How strongly is ⁸⁸Sr⁺–²⁰Ne bound?

Let ρ = r/(4.1 Å) > 0 be the scaled separation in ⁸⁸Sr⁺–²⁰Ne, and u = 1/ρ. At rotational quantum number J, in cm⁻¹,

H = −B d²/dρ² + BJ(J + 1)u² + V, B = 0.06156, V = −76.6u⁴ + 26.3u⁶ − 620.6u⁸ + 1110.1u¹⁰ − 646.8u¹² + 127.1u¹⁴.

B belongs to the reduced mass 16.29 daltons. V was fitted to counterpoise-corrected CCSD(T) energies in a diffuse triple-zeta basis from 3.2 to 6.4 Å (rms error 0.3% of the depth), so its coefficients are not the true long-range constants. The rounded numbers define H, whose continuum starts at 0.

Bound the lowest energy E at J = 0, and find the highest J at which H has a negative eigenvalue. All claims are about this model, not about experiment.

Bounds, including the tabulated min U and any figure marked "at least" or "at most", are rounded outwards (lower ones down, upper ones up). The percentages below come from the printed numbers.

V is lowest at u = 0.9980 (r = 4.108 Å), so E ≥ −80.506. The harmonic quantum there is 18.32. For any W(u), H = B(−d/dρ + W)(d/dρ + W) + U at J = 0, with U = V − 0.06156(W² + u² dW/du), so E ≥ min U. The wall 127.1u¹⁴ keeps U bounded below only if W has degree at most 7, with a top coefficient of at most 45.5 in size. With a constant and one power, the bounds and their slack (the distance to the best upper bound below, −71.6800) are:

W | min U | slack/zero-point energy (8.83)
35 − 36u | −78.4 | 76%
35 − 36u² | −76.2 | 51%
34.6 − 37u³ | −74.1 | 27%
27 − 28u⁴ | −74.0 | 26%
18 − 18.7u⁵ | −75.1 | 39%
12.2 − 12.7u⁶ | −76.1 | 50%
9 − 8.8u⁷ | −77.0 | 60%

The best of these has U ≈ −44.877 + 16.479u⁴ + 6.895u⁵ + 26.300u⁶ − 668.863u⁸ + 1110.100u¹⁰ − 646.800u¹² + 127.100u¹⁴, with minima −44.88 at u = 0, −73.93 at u = 0.98 and −72.30 at u = 1.36. Each row below adds the power for which the search found the highest bound (the time is for its last solution alone):

added | W | min U | slack | time
u⁷ | 34.36 − 41u⁴ + 4.61u⁷ | −72.7 | 12% | 200 ms
u | 8.3761 + 50.43677u − 76.22166u⁴ + 15.17852u⁷ | −71.6831 | 0.035% | 800 ms
u³ | barely better | – | – | 200 ms
u⁶ | 34.1223 − 22.94936u + 189.8366u³ − 269.18558u⁴ + 79.64625u⁶ − 13.70076u⁷ | −71.6826 | 0.029% | 300 ms
u² | 21.1471 + 101.95814u − 398.80669u² + 764.00588u³ − 621.87214u⁴ + 176.44848u⁶ − 45.11142u⁷ | −71.6823 | 0.026% | 200 ms
u⁵ | −31.70473 + 563.369u − 1928.46024u² + 3329.30224u³ − 2965.16118u⁴ + 1123.38524u⁵ − 51.86699u⁶ − 41.09447u⁷ | −71.6817 | 0.019% | 300 ms

From above, ρ^144 exp(−141.3ρ) has ⟨uⁿ⟩ = 282.6ⁿ(288 − n)!/288!. Its kinetic energy is 4.2825 and ⟨V⟩ = −72.5157 + 24.7399 − 588.3606 + 1075.9100 − 650.1351 + 134.4255, so E ≤ −71.653. With the same exponential, Ritz's method gives −71.6791 with ρ^143 to ρ^146 and −71.6800 with ρ^141 to ρ^150. The dissociation energy of ⁸⁸Sr⁺–²⁰Ne thus lies in [71.6800, 71.6817] cm⁻¹, at least 89.0% of the well's depth. The harmonic level, min V plus half the quantum or −71.346, is too high by at least 0.33.

Rotation unbinds the pair once 0.06156J(J + 1) + U/u² ≥ 0 everywhere. With W = 0, V/u² ≥ −86.808, which rules out J ≥ 38. With W = 28.24544u + 32.6968u² − 127.5635u³ + 309.218u⁴ − 459.8751u⁵ + 230.90641u⁶ − 25.1743u⁷,

U/u² ≈ −50.8517 − 117.7313u + 324.7579u² − 637.9483u³ − 479.4277u⁴ + 5819.4641u⁵ − 14560.4797u⁶ + 21235.7385u⁷ − 21095.1207u⁸ + 14032.2887u⁹ − 5354.4063u¹⁰ + 715.6851u¹¹ + 88.0866u¹² ≥ −79.9454,

and 0.06156·36·37 = 81.99792 rules out J ≥ 36. At J = 35, 60 powers of ρ give an energy of at most −1.94. So the last bound rotational level of ⁸⁸Sr⁺–²⁰Ne has J = 35.

Gaps and ratios use the printed bounds unless stated. Intermediate decimals and uncertified values are each rounded from full precision, but the harmonic level uses the printed min V and quantum. The final lower bound is that of the W with 8 adjustable terms.